Two-electron density-matrix bounds for triacetylene (C₆H₂) with C2–C3 at 2.7 Å, (10e, 10o)

The model geometry is linear, with these bond lengths in Å: C1–C2, C5–C6 1.21; C2–C3, C4–C5 1.35; C3–C4 1.22; C1–H1, C6–H2 1.05. From there C2–C3 is set to 2.7 Å, the pieces moving rigidly. H is the Coulomb Hamiltonian of 10 electrons in the 10 natural orbitals of a ¹A₁ CASSCF/6-31G solution, with 14 inner orbitals (10 a₁, 2 b₁, 2 b₂) kept full. This finite model is defined by its integrals in double precision, and its lower bounds say nothing about the continuum.

Orbitals (C2v labels; main atomic weights):
1 (a₁): σ(C4–C5); C5 2p 35%, C4 2s 25%, C4 2p 22%
2 (a₁): σ(C3–C4); C3 2s 34%, C4 2p 32%, C4 2s 19%
3 (b₁), 4 (b₂): π(C3–C4); C3 2p 49%, C4 2p 48%
5 (a₁): σ(C2–C3); C2 2p 32%, C3 2p 30%, C3 2s 19%
6 (a₁): σ*(C2–C3); C2 2p 29%, C3 2p 27%, C3 2s 22%
7 (b₁), 8 (b₂): π*(C3–C4); C3 2p 50%, C4 2p 45%
9 (a₁): σ*(C3–C4, C4–C5); C4 2s 53%, C3 2p 18%
10 (a₁): σ*(C3–C4, C4–C5); C4 2p 41%, C5 2s 24%, C5 2p 13%

The determinant Φ with occupations |2222200000⟩ lies at −227.7826 hartree. E is H's lowest singlet eigenvalue, in millihartree (mEh) from there, and −E will be called the correlation energy. How closely does each positivity condition bound E, and what does it forbid?

Energy bounds are rounded outwards (lower ones down, upper ones up). The gaps and percentages that follow come from the printed numbers, and are rounded down where marked ≥.

⟨H⟩ is linear in the one- and two-electron density matrices (the moments), so its minimum under conditions that every state obeys is a lower bound, here certified in interval arithmetic. The minimizing moments are called the optimum. With annihilators a, occupations n = a†a and their total N, ⟨B†B⟩ ≥ 0 for any linear combination B of monomials aa (D), a†a† (Q) or a†a (G). For aaa (T1) or a†aa (T2), the three-electron terms cancel in ⟨B†B + BB†⟩ ≥ 0. The moments are spin-invariant, and obey the sum rules ⟨X(N − 10)⟩ = ⟨XS_z⟩ = 0 for X = 1 or a†a. So the 10 electrons form 15 singlet and 30 triplet pairs, as do the 10 holes. The 890 distinct moments fill blocks of these sizes.
operators | A₁ | A₂ | B₁ | B₂
D, Q, spin 0 | 27 | 4 | 12 | 12
D, Q, spin 1 | 17 | 4 | 12 | 12
G, spin 0 | 44 | 8 | 24 | 24
G, spin 1 | 44 | 8 | 24 | 24
T1, spin 1/2 | 118 | 48 | 82 | 82
T1, spin 3/2 | 32 | 24 | 32 | 32
T2, spin 1/2 | 360 | 144 | 248 | 248
T2, spin 3/2 | 150 | 72 | 114 | 114

H couples Φ by V = 199 mEh to a function with occupations |2222020000⟩ that lies Δ = 279 above it, so those two alone reach about Δ/2 − √(V² + Δ²/4) = −104. Full CI (5,180 ¹A₁ functions) gives a state Ψ with the leading weights |2222200000⟩ 0.708, |2222020000⟩ 0.185, |2211201100⟩ 0.015, |2202202000⟩ 0.014, |2220200200⟩ 0.014, |2212111000⟩ 0.010 and occupations 1.987, 1.979, 1.917, 1.917, 1.571, 0.433, 0.083, 0.083, 0.021, 0.010. Ψ proves E ≤ −247.399 and is numerically exact, so a lower bound's gap to that is its own slack. Among cheaper upper bounds, CISD (123 functions) gives −208, CISDT (583 functions) gives −211 and CISDTQ (1,791 functions) gives −244.7.

In the ladder, Pauli caps each spin orbital at one electron. An eigenvalue is the least value of a condition's mean square over B with coefficients of norm 1, and the last column has those below −10⁻⁵ of the next two conditions, at each optimum.
conditions | E ≥ | gap | gap over −E | seconds | eigenvalues
D | −7641 | 7393.601 | 2989% | 1.1 | Q −3.9, G −19
D+Pauli | −5297 | 5049.601 | 2041% | 0.4 | Q −1.0, G −7.6
DQ | −2649 | 2401.601 | 971% | 0.5 | G −4.0, T1 −0.50
DG | −305.3 | 57.901 | 23% | 0.8 | Q −0.18, T1 −0.18
DQG | −286.2 | 38.801 | 16% | 0.7 | T1 −0.028, T2 −0.032
DQG+T1 | −262.38 | 14.981 | 6.1% | 1.9 | T2 −0.0059
DQG+T2 | −249.297 | 1.898 | 0.77% | 14 | T1 −0.00010
DQG+T1+T2 | −249.290 | 1.891 | 0.76% | 17 | –

D alone lets orbital 1 [σ(C4–C5)] hold 4.84 electrons, and Pauli closes 32% of the D gap.

The D+Pauli optimum violates Q, for example on orbital 1 [σ(C4–C5)]. For B = a†₁↑a†₁↓, B†B = (1−n₁↑)(1−n₁↓) = 1 − n₁↑ − n₁↓ + n₁↑n₁↓ has the mean 0.004 in Ψ, but −0.928 in that optimum. In all, Q closes 52% of the D+Pauli gap. Imposing this inequality alone gives E ≥ −4867, or 16% of the gain from Q.

The DQ optimum violates G, for example on orbitals 3 [π(C3–C4)] and 7 [π*(C3–C4)]. For B = a†₃↑a₇↑, B†B = (1−n₃↑)n₇↑ = n₇↑ − n₃↑n₇↑ has the mean 0.034 in Ψ, but −1.500 in that optimum. In all, G closes 98% of the DQ gap. Imposing this inequality alone gives E ≥ −2598, or 2.2% of the gain from G. All of G on these 2 orbitals gives E ≥ −2580, or 2.9% of that gain.

The DG optimum violates Q, for example on orbitals 3, 4 [π(C3–C4)]. Take B₁ = a†₃↑a†₃↓ and B₂ = a†₄↑a†₄↓.
rounded mean of | Ψ | DG
B₁†B₁ = (1−n₃↑)(1−n₃↓) = 1 − n₃↑ − n₃↓ + n₃↑n₃↓ | 0.021 | −0.006
B₂†B₂ = (1−n₄↑)(1−n₄↓) = 1 − n₄↑ − n₄↓ + n₄↑n₄↓ | 0.021 | −0.006
B₁†B₂ = a₃↓a₃↑a†₄↑a†₄↓ = a†₄↑a†₄↓a₃↓a₃↑ | 0.004 | −0.075
The last column's −0.006 for B₁ is already impossible, and the cross term makes it worse. For B = B₁ + B₂, ⟨B†B⟩ = −0.006 − 0.006 − 2×0.075 = −0.162, against 0.050 in Ψ. In all, Q closes 33% of the DG gap. Imposing this 2×2 block alone gives E ≥ −302.7, or 14% of the gain from Q. All of Q on these 2 orbitals gives E ≥ −302.4, or 15% of that gain.

The DQG optimum violates T1, for example on orbitals 3 [π(C3–C4)] and 7 [π*(C3–C4)]. For B = a₇↑a₃↓a₃↑ (braces are anticommutators), {B†, B} = n₃↑n₃↓n₇↑ + (1−n₃↑)(1−n₃↓)(1−n₇↑) = 1 − n₃↑ − n₃↓ − n₇↑ + n₃↑n₃↓ + n₃↑n₇↑ + n₃↓n₇↑ has the mean 0.002 in Ψ, but −0.013 in that optimum. In all, T1 closes 61% of the DQG gap. Imposing this inequality alone gives E ≥ −285.9, or 1.3% of the gain from T1. All of T1 on these 2 orbitals gives E ≥ −285.9, or 1.3% of that gain.

The DQG optimum violates T2, for example on orbitals 3 [π(C3–C4)], 5 [σ(C2–C3)] and 6 [σ*(C2–C3)]. For B = a†₃↓a₆↑a₅↑, {B†, B} = (1−n₃↓)n₅↑n₆↑ + n₃↓(1−n₅↑)(1−n₆↑) = n₃↓ − n₃↓n₅↑ − n₃↓n₆↑ + n₅↑n₆↑ has the mean 0.006 in Ψ, but −0.011 in that optimum. In all, T2 closes 95% of the DQG gap. Imposing this inequality alone gives E ≥ −285.9, or 0.8% of the gain from T2. All of T2 on these 3 orbitals gives E ≥ −285.8, or 1.1% of that gain.

T2 closes 87% of the DQG+T1 gap. Its eigenvalue −0.0059 at that optimum belongs to B = 0.38 n₇↑a₃↑ − 0.25 a†₈↑a₇↑a₄↑ − 0.24 n₇↓a₇↑ + 0.24 n₇↓a₃↑ + 0.19 a†₄↓a₇↓a₄↑ + …

The optima's moments, here and above, are uncertified. In this selection, n with no arrow counts both spins, and S is an orbital's spin.
rounded mean of | Ψ | DQG+T1+T2 | DQG+T1 | DQG | DQ
n₁ | 1.987 | 1.986 | 1.983 | 1.980 | 1.000
n₂ | 1.979 | 1.978 | 1.975 | 1.972 | 1.000
n₃, n₄ | 1.917 | 1.913 | 1.893 | 1.839 | 1.000
n₅ | 1.571 | 1.570 | 1.572 | 1.588 | 1.000
n₆ | 0.433 | 0.436 | 0.463 | 0.541 | 1.000
n₇, n₈ | 0.083 | 0.086 | 0.092 | 0.098 | 1.000
n₉ | 0.021 | 0.021 | 0.026 | 0.031 | 1.000
n₁₀ | 0.010 | 0.010 | 0.010 | 0.014 | 1.000
a†₆↑a†₆↓a₅↓a₅↑ | −0.393 | −0.392 | −0.380 | −0.348 | −0.099
a†₇↑a†₇↓a₃↓a₃↑ | −0.136 | −0.138 | −0.138 | −0.139 | −0.898
a†₁₀↑a†₁₀↓a₁↓a₁↑ | −0.039 | −0.039 | −0.043 | −0.051 | 0.020
S₃·S₇ | −0.011 | −0.011 | −0.011 | −0.009 | 1.499
S₃·S₄ | −0.010 | −0.010 | −0.012 | −0.018 | 0.000

So −249.290 ≤ E ≤ −247.399. CISD provably holds at least 208/286.2 ≥ 72.6% of the correlation energy by DQG, and 208/249.290 ≥ 83.4% by DQG+T1+T2.